The critical coupling of a confined well in two dimensions

(a) A particle in two dimensions is kept in r < 1, with ∂ψ/∂n = −ψ at r = 1. It has H = p² − λv, with ħ = 1 and v = 1. Enclose the coupling λ₁ above which it has a negative level with angular momentum ℓ = 1.
(b) As in (a), with ℓ = 2.
(c) As in (a), with ℓ = 3.

Bounds are rounded outwards (lower ones down, upper ones up), and β is rounded up. Gaps and percentages come from the rounded numbers as printed.

(a) Writing ψ = re^(iθ)f(r) makes f a radial function in 4 dimensions, with ∇²f = f″ + 3f′/r and weight r³. The wall sets f′(1) = −2f(1). Let G invert f ↦ −∇²f; here Grⁿ = ((n + 4)/2 − rⁿ⁺²)/((n + 2)(n + 4)). Then 1/λ₁ is the top eigenvalue of the positive Birman–Schwinger operator K = Gv. The trace of K is (Gv)(0) = 1/4, so λ₁ ≥ 4.

For f > 0 and g = Kf, −∇²g = vf, so Barta's inequality and the Rayleigh quotient of g give inf f/g ≤ λ₁ ≤ ∫vfg/∫vg². Integrals use ∫rⁿ = 1/(n + 4) with the weight.

With f = 1, vf = 1 and g = (1/8)h, where h = 2 − r².
  (2 − r²)(f/g − 4) = 4r² ≥ 0
  ∫vfh = 1/2 − 1/6 = 1/3
  ∫vh² = 1 − 2/3 + 1/8 = 11/24
So λ₁ ≥ 4 and λ₁ ≤ 8·(1/3)/(11/24) = 64/11 < 5.818182.

With f = 2 − r², vf = 2 − r² and g = (1/24)h, where h = 9 − 6r² + r⁴.
  (3 − r²)²(f/g − 16/3) = 8r² − 16r⁴/3 = r²(8 − 16r²/3) ≥ 0
  ∫vfh = 9/2 − 7/2 + 1 − 1/10 = 19/10
  ∫vh² = 81/4 − 18 + 27/4 − 6/5 + 1/12 = 473/60
So λ₁ ≥ 16/3 > 5.333333 and λ₁ ≤ 24·(19/10)/(473/60) = 2736/473 < 5.784356.

With f = 9 − 6r² + r⁴, vf = 9 − 6r² + r⁴ and g = (1/48)h, where h = 76 − 54r² + 12r⁴ − r⁶.
  (76 − 54r² + 12r⁴ − r⁶)(f/g − 108/19) = 360r²/19 − 384r⁴/19 + 108r⁶/19 = (108/19)r²(r² − 16/9)² + 56r²/57 ≥ 0
  ∫vfh = 171 − 157 + 127/2 − 27/2 + 3/2 − 1/14 = 458/7
  ∫vh² = 1444 − 1368 + 1185/2 − 724/5 + 21 − 12/7 + 1/16 = 304107/560
So λ₁ ≥ 108/19 > 5.684210 and λ₁ ≤ 48·(458/7)/(304107/560) < 5.783228.

By the trace, K's other eigenvalues are at most 1/4 − 101369/586240 ≤ 0.078 = β. This f has ∫vf² = 81/4 − 18 + 27/4 − 6/5 + 1/12 = 473/60, and Temple's inequality for K gives λ₁ ≥ (∫vfg − β∫vf²)/(∫vg² − β∫vfg) = (229/168 − 0.078·(473/60))/(101369/430080 − 0.078·(229/168)) > 5.783080.

So 5.783080 ≤ λ₁ ≤ 5.783228, a gap of 0.0026% of λ₁ itself. Numerically (uncertified) λ₁ ≈ 5.7831860. On the same scale the lower bounds 4.000000, 4.000000, 5.333333, 5.684210 and 5.783080 miss it by 31%, 31%, 7.8%, 1.7% and 0.0018%, and the upper bounds 5.818182, 5.784356 and 5.783228 by 0.61%, 0.020% and 0.00073%.

(b) Writing ψ = r²e^(2iθ)f(r) makes f a radial function in 6 dimensions, with ∇²f = f″ + 5f′/r and weight r⁵. The wall sets f′(1) = −3f(1). Let G invert f ↦ −∇²f; here Grⁿ = ((n + 5)/3 − rⁿ⁺²)/((n + 2)(n + 6)). The trace of K is (Gv)(0) = 5/36, so λ₁ ≥ 36/5 = 7.2.

Integrals use ∫rⁿ = 1/(n + 6) with the weight.

With f = 1, vf = 1 and g = (1/36)h, where h = 5 − 3r².
  (5 − 3r²)(f/g − 36/5) = 108r²/5 ≥ 0
  ∫vfh = 5/6 − 3/8 = 11/24
  ∫vh² = 25/6 − 15/4 + 9/10 = 79/60
So λ₁ ≥ 36/5 = 7.2 and λ₁ ≤ 36·(11/24)/(79/60) = 990/79 < 12.532.

With f = 5 − 3r², vf = 5 − 3r² and g = (1/288)h, where h = 137 − 120r² + 27r⁴.
  (137 − 120r² + 27r⁴)(f/g − 21/2) = 3/2 + 396r² − 567r⁴/2 = r²(396 − 567r²/2) + 3/2 ≥ 0
  ∫vfh = 685/6 − 1011/8 + 99/2 − 27/4 = 733/24
  ∫vh² = 18769/6 − 4110 + 10899/5 − 540 + 729/14 = 74554/105
So λ₁ ≥ 21/2 = 10.5 and λ₁ ≤ 288·(733/24)/(74554/105) < 12.389.

By the trace, K's other eigenvalues are at most 5/36 − 37277/461790 ≤ 0.059 = β. This f has ∫vf² = 25/6 − 15/4 + 9/10 = 79/60, and Temple's inequality for K gives λ₁ ≥ (∫vfg − β∫vf²)/(∫vg² − β∫vfg) = (733/6912 − 0.059·(79/60))/(37277/4354560 − 0.059·(733/6912)) > 12.312.

So 12.312 ≤ λ₁ ≤ 12.389, a gap of 0.62% of λ₁ itself. Numerically (uncertified) λ₁ ≈ 12.3786. On the same scale the lower bounds 7.200, 7.200, 10.500 and 12.312 miss it by 42%, 42%, 15% and 0.54%, and the upper bounds 12.532 and 12.389 by 1.2% and 0.084%.

(c) Writing ψ = r³e^(3iθ)f(r) makes f a radial function in 8 dimensions, with ∇²f = f″ + 7f′/r and weight r⁷. The wall sets f′(1) = −4f(1). Let G invert f ↦ −∇²f; here Grⁿ = ((n + 6)/4 − rⁿ⁺²)/((n + 2)(n + 8)). The trace of K is (Gv)(0) = 3/32, so λ₁ ≥ 32/3 > 10.6666.

Integrals use ∫rⁿ = 1/(n + 8) with the weight.

With f = 1, vf = 1 and g = (1/32)h, where h = 3 − 2r².
  (3 − 2r²)(f/g − 32/3) = 64r²/3 ≥ 0
  ∫vfh = 3/8 − 1/5 = 7/40
  ∫vh² = 9/8 − 6/5 + 1/3 = 31/120
So λ₁ ≥ 32/3 > 10.6666 and λ₁ ≤ 32·(7/40)/(31/120) = 672/31 < 21.6775.

With f = 3 − 2r², vf = 3 − 2r² and g = (1/160)h, where h = 29 − 30r² + 8r⁴.
  (29 − 30r² + 8r⁴)(f/g − 33/2) = 3/2 + 175r² − 132r⁴ = r²(175 − 132r²) + 3/2 ≥ 0
  ∫vfh = 87/8 − 74/5 + 7 − 8/7 = 541/280
  ∫vh² = 841/8 − 174 + 341/3 − 240/7 + 4 = 2437/168
So λ₁ ≥ 33/2 = 16.5 and λ₁ ≤ 160·(541/280)/(2437/168) = 51936/2437 < 21.3115.

With f = 29 − 30r² + 8r⁴, vf = 29 − 30r² + 8r⁴ and g = (1/288)h, where h = 431 − 522r² + 216r⁴ − 32r⁶.
  (431 − 522r² + 216r⁴ − 32r⁶)(f/g − 155/8) = 11/8 + 5895r²/4 − 1881r⁴ + 620r⁶ = r²(1 − r²)(1261 − 620r²) + 851r²/4 + 11/8 ≥ 0
  ∫vfh = 12499/8 − 14034/5 + 6343/3 − 5792/7 + 168 − 128/9 = 494569/2520
  ∫vh² = 185761/8 − 224982/5 + 38223 − 126544/7 + 5004 − 768 + 256/5 = 743739/280
So λ₁ ≥ 155/8 = 19.375 and λ₁ ≤ 288·(494569/2520)/(743739/280) < 21.2793.

So 19.3750 ≤ λ₁ ≤ 21.2793, a gap of 9.0% of λ₁ itself. Numerically (uncertified) λ₁ ≈ 21.27571. On the same scale the lower bounds 10.6666, 10.6666, 16.5000 and 19.3750 miss it by 50%, 50%, 22% and 8.9%, and the upper bounds 21.6775, 21.3115 and 21.2793 by 1.9%, 0.17% and 0.017%.